An electron in a layer with an electric field, a magnetic field and a Robin wall: local-energy bounds

In effective atomic units, H = −½ d²/dz² + z + ½z² acts in the 1D continuum region 0 < z < 2, with ψ = 0 at z = 0 and ∂ψ/∂z = 0.25ψ at z = 2. The electric force is 1, towards the left wall. A magnetic field B = 1 lies in the plane of the walls, and the momentum along them centres its parabola at z = 0. Bound E, the second level, from both sides.

Bounds, including intermediate ones, are rounded outwards (lower ones down, upper ones up). Gaps and shortfalls come from the printed numbers.

Since z + ½z² ≥ 0, and the second level without it is at least 2.649, E ≥ 2.649.

Put z = 2x and write ψ = f(x). On 0 < x < 1,
  Hf = [−f″ + (16x + 16x²)f]/8.
The boundary conditions are f(0) = 0 and f′(1) = ½f(1). Any such f with one simple node and a bounded local energy e = Hf/f is the second eigenfunction of H − e, with eigenvalue 0, so E lies between the extremes of e. The node is put at x = 3/5. For e to stay finite, f needs f″(0) = 0 and f″(3/5) = 0.

Degree 5 allows:
  f = x(3 − 5x)(45 + 75x − 201x² + 95x³) = 135x − 978x³ + 1290x⁴ − 475x⁵,
  f′ = 135 − 2934x² + 5160x³ − 2375x⁴,
  f″ = −5868x + 15480x² − 9500x³,
  8·Hf = 5868x − 13320x² + 11660x³ − 15648x⁴ + 4992x⁵ + 13040x⁶ − 7600x⁷,
  e = (489 − 295x + 480x² − 504x³ − 424x⁴ + 380x⁵)/(90 + 150x − 402x² + 190x³).
Expand both polynomials in x^j(1 − x)^(5 − j):
j | numerator | denominator | ratio
0 | 489 | 90 | 5.43
1 | 2150 | 600 | 3.58
2 | 4190 | 1098 | 3.82
3 | 4056 | 784 | 5.17
4 | 1273 | 224 | 5.68
5 | 126 | 28 | 4.50
The denominators are positive, so f has no other zero and e is a weighted mean of the ratios. Rows 1 and 4, rounded outwards, prove 3.58 ≤ E ≤ 5.69. Subdivision sharpens that to 4.11 ≤ E ≤ 5.44, with e least near x = 0.31.

The next level is Δ ≈ 4.72 higher. Polynomials that share a numerical solution's node, near x = 0.5647, are fitted to flatten e about its energy. Checked exactly, they give:
degree | lower | upper | gap/Δ | seconds
7 | 4.51 | 4.78 | 0.057 | 0.01
9 | 4.594 | 4.619 | 0.0053 | 0.02
11 | 4.6049 | 4.6062 | 2.8e-4 | 0.03
13 | 4.605515 | 4.605552 | 7.8e-6 | 0.04
16 | 4.60553310 | 4.60553327 | 3.6e-8 | 0.06

At E ≈ 4.606 the eigenfunction's series begins x − 6.14x³ + 1.33x⁴ + 12.1x⁵, and f/135 begins x − 7.24x³ + 9.56x⁴ − 3.52x⁵. The printed f of degree 5 has ⟨z⟩ ≈ 1.154, against 1.252 for the eigenfunction (both uncertified). Its bounds are 0.28 Δ apart, while its mean energy is only 0.0079 Δ below E (from unrounded values). With the node held at 3/5, the fit of degree 16 gives only 4.06 ≤ E ≤ 5.03, a gap of 0.21 Δ. The comparison bound falls short of the best upper bound by 0.41 Δ (potential's minimum).

Local-energy bounds on the same level with ∂ψ/∂z = −σψ at z = 2:
σ | lower | upper
0 | 4.7681 | 4.7682
0.5 | 5.0444 | 5.0445
5 | 6.0251 | 6.0252
∞ (ψ = 0) | 6.6100 | 6.6101